A particle in a polyiamond of 38 triangles

·· ·· ▲A ▼B ▲C ▼D ▲E ▼F ▲G ··
·· ▲H ▼I ▲J ▼K ▲L ▼M ▲N ▼O ··
▲P ▼Q ▲R ▼S ▲T ▼U ▲V ▼W ▲X ··
·· ▲Y ▼Z ▲a ▼b ▲c ▼d ▲e ▼f ▲g
·· ·· ▲h ▼i ·· ▼j ▲k ▼l ·· ··

These equilateral triangles of side 1 are joined along their common edges. Bound the lowest eigenvalue λ₁ of the continuum −∇² with hard walls. Where is the particle?

Bounds are rounded outwards (lower ones down, upper ones up), and the tabulated levels μ are rounded down. Gaps come from the printed bounds.

The area is 19√3/2, so Faber–Krahn gives λ₁ ≥ 1.104. Along the three lattice directions, chord lengths ℓ are at most (5, 5, 5) in T, U and b; (5, 5, 4) in L, S, V, c and d; (5, 4, 4) in C, E, J, K, M and W. Each chord costs at least π²/ℓ², |∇ψ|² is 2/3 of the three squared derivatives' sum, and no triangle, listed or not, has a smaller Σ1/ℓ² than the first, so λ₁ ≥ (2π²/3)(1/25 + 1/25 + 1/25) ≥ 0.7895.

Crouzeix–Raviart functions are linear on each triangle and match only at edge midpoints. Their lowest level μ obeys μu = 16u − 4s, where s sums u over the other edges of an edge's two triangles. By Collatz–Wielandt, the largest s/u for any positive u on the 47 inner edges bounds μ from below:

edge | u | s | s/u ≤
AB | 15 | 27 + 28 = 55 | 3.667
AI | 27 | 15 + 29 + 55 = 99 | 3.667
BC | 28 | 15 + 31 + 57 = 103 | 3.679
CD | 31 | 28 + 57 + 29 = 114 | 3.678
CK | 57 | 28 + 31 + 72 + 79 = 210 | 3.685
DE | 29 | 31 + 24 + 50 = 105 | 3.621
EF | 24 | 29 + 50 + 10 = 89 | 3.709
EM | 50 | 29 + 24 + 75 + 57 = 185 | 3.700
FG | 10 | 24 + 12 = 36 | 3.600
GO | 12 | 10 + 33 = 43 | 3.584
HI | 29 | 27 + 25 + 55 = 107 | 3.690
HQ | 25 | 29 + 19 + 44 = 92 | 3.680
IJ | 55 | 27 + 29 + 72 + 76 = 204 | 3.710
JK | 72 | 57 + 55 + 76 + 79 = 267 | 3.709
JS | 76 | 55 + 72 + 69 + 86 = 282 | 3.711
KL | 79 | 57 + 72 + 75 + 90 = 294 | 3.722
LM | 75 | 50 + 79 + 90 + 57 = 276 | 3.680
LU | 90 | 79 + 75 + 93 + 87 = 334 | 3.712
MN | 57 | 50 + 75 + 33 + 53 = 211 | 3.702
NO | 33 | 12 + 57 + 53 = 122 | 3.697
NW | 53 | 57 + 33 + 68 + 39 = 197 | 3.717
PQ | 19 | 25 + 44 = 69 | 3.632
QR | 44 | 25 + 19 + 69 + 50 = 163 | 3.705
RS | 69 | 76 + 44 + 50 + 86 = 256 | 3.711
RZ | 50 | 44 + 69 + 26 + 45 = 184 | 3.680
ST | 86 | 76 + 69 + 93 + 82 = 320 | 3.721
TU | 93 | 90 + 86 + 82 + 87 = 345 | 3.710
Tb | 82 | 86 + 93 + 60 + 65 = 304 | 3.708
UV | 87 | 90 + 93 + 68 + 72 = 323 | 3.713
VW | 68 | 53 + 87 + 72 + 39 = 251 | 3.692
Vd | 72 | 87 + 68 + 61 + 51 = 267 | 3.709
WX | 39 | 53 + 68 + 23 = 144 | 3.693
Xf | 23 | 39 + 31 + 15 = 85 | 3.696
YZ | 26 | 50 + 45 = 95 | 3.654
Za | 45 | 50 + 26 + 60 + 31 = 167 | 3.712
ab | 60 | 82 + 45 + 31 + 65 = 223 | 3.717
ai | 31 | 45 + 60 + 9 = 114 | 3.678
bc | 65 | 82 + 60 + 61 + 38 = 241 | 3.708
cd | 61 | 72 + 65 + 38 + 51 = 226 | 3.705
cj | 38 | 65 + 61 + 14 = 140 | 3.685
de | 51 | 72 + 61 + 31 + 25 = 189 | 3.706
ef | 31 | 23 + 51 + 25 + 15 = 114 | 3.678
el | 25 | 51 + 31 + 11 = 93 | 3.720
fg | 15 | 23 + 31 = 54 | 3.600
hi | 9 | 31 | 3.445
jk | 14 | 38 + 11 = 49 | 3.500
kl | 11 | 25 + 14 = 39 | 3.546

So μ ≥ 16 − 4×294/79 = 88/79, from KL. Liu's bound 1/λ₁ ≤ 1/μ + (0.1893h)² allows for what such functions miss on triangles of side h. With h = 1 it gives λ₁ ≥ 1.071. From above, take a continuous piecewise linear ψ with these values on the lattice with h = 1/2, where dots lie on the wall:

             ·   ·   ·   ·   ·   ·   ·
           ·   4   6   7   7   5   3   ·
         ·   6  11  13  13  11   7   3   ·
       ·   6  12  16  18  17  13   6   ·
     ·   5  11  16  20  20  17  10   ·
   ·   2   7  13  18  20  19  14   7   ·
 ·   ·   ·   8  13  16  17  15  10   5   ·
       ·   3   6   9  11  12  10   6   2   ·
     ·   ·   ·   3   ·   6   7   4   ·   ·   ·
           ·   1   ·   ·   3   3   ·
         ·   ·   ·       ·   ·   ·

With Σψ² = 7043 and Σψψ′ = 19320 over neighbouring pairs, λ₁ ≤ 32(21129 − 19320)/(21129 + 19320) ≤ 1.432. On finer meshes, the same two methods give:

h | edges | μ | lower | upper | gap/upper | time
1/2 | 208 | 1.2817 | 1.267 | 1.422 | 11% | 20 ms
1/4 | 872 | 1.318 | 1.314 | 1.371 | 4.2% | 30 ms
1/8 | 3568 | 1.332 | 1.331 | 1.353 | 1.6% | 80 ms
1/16 | 14432 | 1.3379 | 1.3376 | 1.3461 | 0.63% | 1.0 s (also bounding λ₂ to λ₅)

Given λ₂ ≥ 3.12 from the last mesh, Lehmann–Goerisch with 2865 quartic functions narrows this to 1.341865 ≤ λ₁ ≤ 1.341899.

From the largest down, the probabilities in the best trial state, and in brackets those of the Crouzeix–Raviart eigenvector at h = 1 (both uncertified), are U 10.6% (9.8%), T 9.2% (9.3%), L 9.2% (7.9%), S 7.3% (7.3%), V 7.3% (7.0%), K 6.9% (5.8%), J 6.3% (5.6%), M 5.1% (4.4%), b 4.6% (5.9%), d 4.5% (4.6%), W 3.5% (3.5%), c 3.0% (3.7%) and the other 26 together 22.5% (25.2%).